Pairing of 6 active electrons in shells of a circular disc: quasi-spin bounds

Above 13 frozen levels, the model keeps three levels at ε = 0, 0.1, 1.3 (in model units), with room for Ω = 2, 2, 2 time-reversed pairs. All 6 electrons are paired (seniority 0). With p_j pairs in level j, and S₊ = Σ S_j₊ creating a pair in any state,
H = 0.2 p₂ + 2.6 p₃ − G S₊S₋, G = 0.6.
Bound the lowest energy E in this sector.

Bounds are rounded outwards (lower ones down, upper ones up), and the terms that go into them to the safe side. Gaps come from the printed numbers, unless stated otherwise.

The levels are quasi-spins 1, 1, 1, with S_j₊S_j₋ = p_j(Ω_j − p_j + 1). The Fermi sea p = (2, 1, 0) gives E ≤ 0.2 − 0.6·(2·1 + 1·2) = −2.2. The total quasi-spin is ≤ 3, so its Casimir gives S₊S₋ ≤ 3·4 = 12 and E ≥ 0.2 − 0.6·12 = −7. The state φ that attains 12 fills each level to 1/2, and has energy (1/2)·5.6 − 7.2 ≤ −4.400.

Pair vibrations (RPA). Close the lowest two levels, with four pairs and energy 0.4. Let b = S_j₋/√Ω_j above and S_j₊/√Ω_j below. Then b†b is at most the number of excitations and [b, b†] ≤ 1, so Bogoliubov's sum of squares for true bosons, if stable, still bounds H from below. Give the bosons the coupling 0.15, and bound the other 0.45 of G by the Casimir. The modes solve
2/z + 2/(z − 0.2) + 2/(2.6 − z) = 1/0.15.
At z = 0.8366 the left side is at most 2.3907 + 3.1417 + 1.1342 < 1/0.15, so this chemical potential is stable, and the roots below that are ≤ 0.0857 and 0.8366. Their shifts from the closed levels give the zero-point energy, and the missing pair counts at the chemical potential, so E ≥ 0.4 − 0.8366 − (0.0857 − 0) − (0.8366 − 0.2) − 0.45·12 ≥ −6.559.

Schur complement. The state φ draws 3 of 6 places without replacement, so its energy variance is (3·3/5)·[13.6/6 − (5.6/6)²] ≤ 2.512. Orthogonal to φ the quasi-spin is ≤ 2, so S₊S₋ ≤ 2·3 and H ≥ 0.2 − 0.6·6 = −3.4. The lower root of (−4.4 − E)(−3.4 − E) = 2.512 gives E ≥ −5.562.

Barta. No off-diagonal element of H is positive, so E is at least the least local energy Hψ/ψ of any ψ > 0. With the amplitude Π x_j^p_j on each placement of the 3 pairs, Hψ/ψ = Σ 2ε_j p_j − G[3 + (Σ p_j/x_j)(Σ (Ω_j − p_j) x_j)]. For x = 1, 0.94, 0.51, the five lowest of the 7 fillings p and the highest are
(2, 1, 0): 0.2 − 0.6·(3 + 3.0639·1.96) ≥ −5.204
(0, 1, 2): 5.4 − 0.6·(3 + 4.9854·2.94) ≥ −5.195
(1, 2, 0): 0.4 − 0.6·(3 + 3.1277·2.02) ≥ −5.191
(1, 0, 2): 5.2 − 0.6·(3 + 4.9216·2.88) ≥ −5.105
(0, 2, 1): 3 − 0.6·(3 + 4.0885·2.51) ≥ −4.958
(2, 0, 1): 2.6 − 0.6·(3 + 3.9608·2.39) ≥ −4.880
So E ≥ −5.204.

Two-level pieces. Write H as a sum of two pieces, each with one step of the spectrum and a share of G, so that E is at least the sum of their minima. With q pairs above level k, a piece is tridiagonal in q, for two quasi-spins that Perron–Frobenius makes maximal.
k | piece | quasi-spins | q | lowest ≥
1 | 0.2 q − 0.048 S₊S₋ | 1, 2 | 1 to 3 | −0.2299
2 | 2.4 q − 0.552 S₊S₋ | 2, 1 | 0 to 2 | −4.8965
Piece 1 has diagonal (−0.088, 0.016, 0.312) and off-diagonal −0.048·(√12, √12). Shifted by 0.2299, its pivots are 0.142, 0.0511, 0.00040 > 0.
Piece 2 has diagonal (−3.312, −2.016, 1.488) and off-diagonal −0.552·(√12, √12). Shifted by 4.8965, its pivots are 1.58, 0.573, 0.0018 > 0.
Summing both, E ≥ −5.1264.

The projected BCS state (S₁₊ + 0.94 S₂₊ + 0.49 S₃₊)³|0⟩/3! has a squared norm of about 6.10, the t³ coefficient of (1 + t)² (1 + 0.8836 t)² (1 + 0.2401 t)². It has ⟨p⟩ ≈ 1.29, 1.22, 0.490 and, from unrounded values, Σ 2ε_j⟨p_j⟩ ≤ 1.51737 and ⟨S₊S₋⟩ ≥ 10.98807, so E ≤ 1.51737 − 0.6·10.98807 ≤ −5.0754. Barta's least and greatest local energies Hψ/ψ for a converged ψ > 0 (7 components, 9 ms) give −5.0769 ≤ E ≤ −5.0768, with ⟨p⟩ ≈ 1.29, 1.23, 0.482. That upper bound is a gain of 2.8768 on the sea, of which this projected state misses 0.049%.

The column G = 0.6 gives the gap from each lower bound above to −5.0768, as a share of that gain. The other two use their own gains, and retuned, unrounded bounds.
method | G = 0.15 | G = 0.6 | G = 2.4 | time
Casimir | 260% | 67% | 14% | <1 ms
bosons | 127% | 52% | 12% | 30 ms
Schur | 274% | 17% | 0.21% | <1 ms
Barta | 14% | 4.4% | 0.28% | 10 ms
two-level pieces | 24% | 1.7% | 0.079% | 8 ms